Is there a gap in a qutrit chain with the moves 02 ↔ 11 and 12 ↔ 21?

Each site of an infinite chain has the states |0⟩, |1⟩, |2⟩, and H = Σhᵢ, where hᵢ acts on 2 consecutive sites as P₁ + P₂ + P₃, with orthogonal projectors on
P₁: 3|02⟩ − |11⟩
P₂: |12⟩ + 2|21⟩
P₃: the span of |10⟩, |22⟩
Bound Δ, the infimum of the positive spectrum over all finite defects and domain walls between zero-energy states.

All bounds are rounded outwards (lower ones down, upper ones up). The percentage width comes from the printed bounds, as does the percentage after “at least”, which is rounded down.

The moves conserve the count N(1) + 2N(2). Up to period 3, the repeating pattern on which no term acts is 0.

Upper bounds. H maps a finite defect in such patterns only to other shapes and positions of it, and any positive level among these is at least Δ. A search of hundreds of defects for low levels gave these examples:
- …000 201 000… and …000 1101 000… form a closed class, which stays in place. On it 10H = [[19,−3], [−3,21]]. Here the lowest level is (20 − √10)/10 ≤ 1.684.
- …000 2 000… and …000 11 000… form a closed class, which stays in place. On it 10H = [[9,−3], [−3,11]]. Here the lowest level is (10 − √10)/10 ≤ 0.6838.
- …000 12 000…, …000 21 000…, …000 111 000… and …000 102 000… form a closed class, which stays in place. On it 10H = [[2,4,0,0], [4,27,−3,0], [0,−3,12,−3], [0,0,−3,19]]. Here the lowest level is at most 0.135376, a root of 500x⁴ − 3000x³ + 5735x² − 3670x + 399.

On 3 sites, h₁+h₂ splits the strings on which it acts into connected classes:
002 011: [[9,−3], [−3,1]]/10, eigenvalues 0, 1
010 (and 3 more with this spectrum): 1
012 021 102 111: [[2,4,0,0], [4,17,0,−3], [0,0,19,−3], [0,−3,−3,2]]/10, characteristic polynomial 500x⁴ − 2000x³ + 2185x² − 370x + 9, eigenvalues 0.0292, 0.171, 1.83, 1.97
020 110: [[9,−3], [−3,11]]/10, characteristic polynomial 10x² − 20x + 9, eigenvalues (10 − √10)/10, (10 + √10)/10
022 112 121 202 211: [[19,−3,0,0,0], [−3,3,4,0,0], [0,4,10,0,4], [0,0,0,9,−3], [0,0,4,−3,9]]/10, characteristic polynomial (x − 1)(625x⁴ − 2500x³ + 3025x² − 1050x + 36), eigenvalues 0.0384, 0.515, 1, 1.49, …
120 210: [[1,2], [2,9]]/5, characteristic polynomial 5x² − 10x + 1, eigenvalues (5 − 2√5)/5, (5 + 2√5)/5
122 212 221: [[6,2,0], [2,5,2], [0,2,9]]/5, eigenvalues 3/5, 7/5, 2
222: 2

Lower bounds. Let εₘ be the least nonzero level of m consecutive terms with open ends. Terms more than 1 apart commute, so their products are ≥ 0, and ‖h‖ ≤ 1. Squaring the block and adding its translates, as Knabe did, then gives Δ ≥ (mεₘ − 1)/(m − 1), which no length below makes positive. More flexibly, a semidefinite program makes Σᵢⱼhᵢhⱼ/(m − |i − j|) − γΣhᵢ/m + Y⊗1 − 1⊗Y ≥ 0 on the block, where Y acts on the excited states of m − 1 terms, within each class of strings that they connect. Over all translates Y cancels and only distant products are missing, so H² ≥ γH and Δ ≥ γ.
m | largest matrix | εₘ ≥ | in the class of | unknowns in Y | γ | seconds
2 | 5 | 0.0292 | 012 | 4 | fails (≈ −0.87) | 0.03
3 | 12 | 0.0292 | 0012 | 43 | 0.0583 | 0.1
4 | 30 | 0.0292 | 00012 | 250 | 0.135375 | 0.3
5 | 76 | 0.0292 | 000012 | – | not run | 0.09
6 | 196 | 0.0292 | 0000012 | – | not run | 0.2

What mattered at m = 4. Each version of that inequality is limited by a worst block state (uncertified), whose products at distance 0, 1, … add up to about the best γ, in units of its energy. With Y = 0 it has ≈0, ≈0, 50, 50% of its energy on successive terms (averaged over degenerate states), whereas Y forces equal shares.
version | % of its energy in the leading parts of h | products by distance | γ
Y = 0 | P₁: 52, P₃: 42, P₂: 6 | 1.000, −1.294, ≈0, ≈0 | none
no products beyond distance 1 | P₂: 48, P₃: 28, P₁: 24 | 1.000, −1.237 | none
full | P₂: 66, P₃: 20, P₁: 14 | 1.000, −1.139, 0.274, ≈0 | 0.135375

So 0.135375 ≤ Δ ≤ 0.135376, a width of under 0.001% of the upper bound. The level ε₆ ≤ 0.0293, with ≈0, ≈0, ≈0, ≈0, 50, 50% of its energy on successive terms (averaged over its degenerate states), lies at least 78% below Δ: the ends put it inside the bulk gap.